Spectral gap of a quantum graph with 14 vertices and 19 wires

The wires are AB, AC, AD, AK, CD, CE, DF, DK, EK, EL, FG, FI, GH, GI, HK, HM, IJ, JK, JN of length 1. The Hamiltonian is −d²/dx², with ψ continuous and outgoing slopes that add up to zero at each vertex, so λ₁ = 0. Bound the gap λ₂. How far does it fall when a wire is cut at its midpoint?

Bounds are rounded outwards (lower ones down, upper ones up). Percentages and ratios come from the printed bounds.

Cutting AB, EL, HM or JN disconnects the graph, so rearrangement compares it only with an interval of the same length 19 (Nicaise): λ₂ ≥ π²/361 ≥ 0.0273.

From above, take ψ linear on each wire, with A = 7, B = 9, C = 8, D = 3, E = 9, F = −6, G = −9, H = −6, I = −9, J = −6, K = 2, L = 11, M = −8, N = −8.

wire | ℓ | ∫ψ′² | ∫ψ | ∫ψ²
AB | 1 | 4 | 8 | 193/3
AC | 1 | 1 | 15/2 | 169/3
AD | 1 | 16 | 5 | 79/3
AK | 1 | 25 | 9/2 | 67/3
CD | 1 | 25 | 11/2 | 97/3
CE | 1 | 1 | 17/2 | 217/3
DF | 1 | 81 | −3/2 | 9
DK | 1 | 1 | 5/2 | 19/3
EK | 1 | 49 | 11/2 | 103/3
EL | 1 | 4 | 10 | 301/3
FG | 1 | 9 | −15/2 | 57
FI | 1 | 9 | −15/2 | 57
GH | 1 | 9 | −15/2 | 57
GI | 1 | 0 | −9 | 81
HK | 1 | 64 | −2 | 28/3
HM | 1 | 4 | −7 | 148/3
IJ | 1 | 9 | −15/2 | 57
JK | 1 | 64 | −2 | 28/3
JN | 1 | 4 | −7 | 148/3
all | 19 | 379 | −3/2 | 2551/3

With its mean removed, λ₂ ≤ 379/(2551/3 − (−3/2)²/19) = 86412/193849 ≤ 0.4458.

On all such functions, ∫ψ′² − 0.42∫ψ² has the diagonal (3.44, 0.86, 2.58, 3.44, 2.58, 2.58, 2.58, 2.58, 2.58, 2.58, 4.3, 0.86, 0.86, 0.86) and the off-diagonals −1.07 for ℓ = 1. Of its pivots 3.44, 0.527, 2.04, 1.62, 1.57, 1.67, 1.90, 1.98, −0.221, 7.75, 16.4, 0.395, 0.247, 0.199, one is negative, so these functions' gap exceeds 0.42. The rest of a general ψ vanishes at the vertices, adds its energy without a cross term, and costs at least π². By Cauchy–Schwarz, 1/λ₂ ≤ 1/0.42 + 1/π², so λ₂ ≥ 0.4028. Dividing the wires into equal elements, the same two arguments give:

length | nodes | lower | upper | width/upper | time
1 | 14 | 0.424 | 0.444 | 4.5% | 1 ms
1/2 | 33 | 0.4273 | 0.4321 | 1.1% | 3 ms
1/4 | 71 | 0.4279 | 0.4292 | 0.30% | 4 ms
1/8 | 147 | 0.42814 | 0.42844 | 0.070% | 10 ms

On a wire of length ℓ, a solution of energy k² is fixed by its end values, which allows an exact count. The number of levels below k² is Σ⌊kℓ/π⌋ plus the number of negative Gaussian pivots of the vertex matrix with diagonal Σ cot kℓ and off-diagonals −1/sin kℓ.

Here every kℓ is below π, so only the pivots count.

k | pivots, A to N | count
0.65436 | 5.21, 0.786, 3.05, 2.31, 2.24, 2.33, 2.75, 2.93, −1.06, 6.46, 18.8, 0.534, 0.258, 0.00020 | 1
0.65437 | 5.21, 0.786, 3.05, 2.31, 2.24, 2.33, 2.75, 2.93, −1.06, 6.46, 18.8, 0.534, 0.258, −9.4×10⁻⁵ | 2

The count alone gives 0.428187 ≤ λ₂ ≤ 0.428201, and its lower bound is 16 times the first one.

A cut only removes a constraint, so it cannot raise λ₂. The same count is repeated for each wire that lies on a loop.

cut | trial ψ at its vertices | new λ₂ ≥ | new λ₂ ≤ | change of midpoint
DF | 3, −6 | 0.22602 | 0.22603 | −47%
HK | −6, 2 | 0.21201 | 0.21202 | −50%
JK | −6, 2 | 0.21201 | 0.21202 | −50%
EK | 9, 2 | 0.25941 | 0.25942 | −39%
AK | 7, 2 | 0.34859 | 0.34860 | −19%
CD | 8, 3 | 0.36923 | 0.36924 | −14%
AD | 7, 3 | 0.39401 | 0.39402 | −8.0%
FG | −6, −9 | 0.39783 | 0.39784 | −7.1%
FI | −6, −9 | 0.39783 | 0.39784 | −7.1%
GH | −9, −6 | 0.31921 | 0.31922 | −25%
IJ | −9, −6 | 0.31921 | 0.31922 | −25%
AC | 7, 8 | 0.42260 | 0.42261 | −1.3%
CE | 8, 9 | 0.41248 | 0.41249 | −3.7%
DK | 3, 2 | 0.41914 | 0.41915 | −2.1%
GI | −9, −9 | 0.42819 | 0.42820 | unresolved

Among these, the largest fall is 50%, for HK or JK.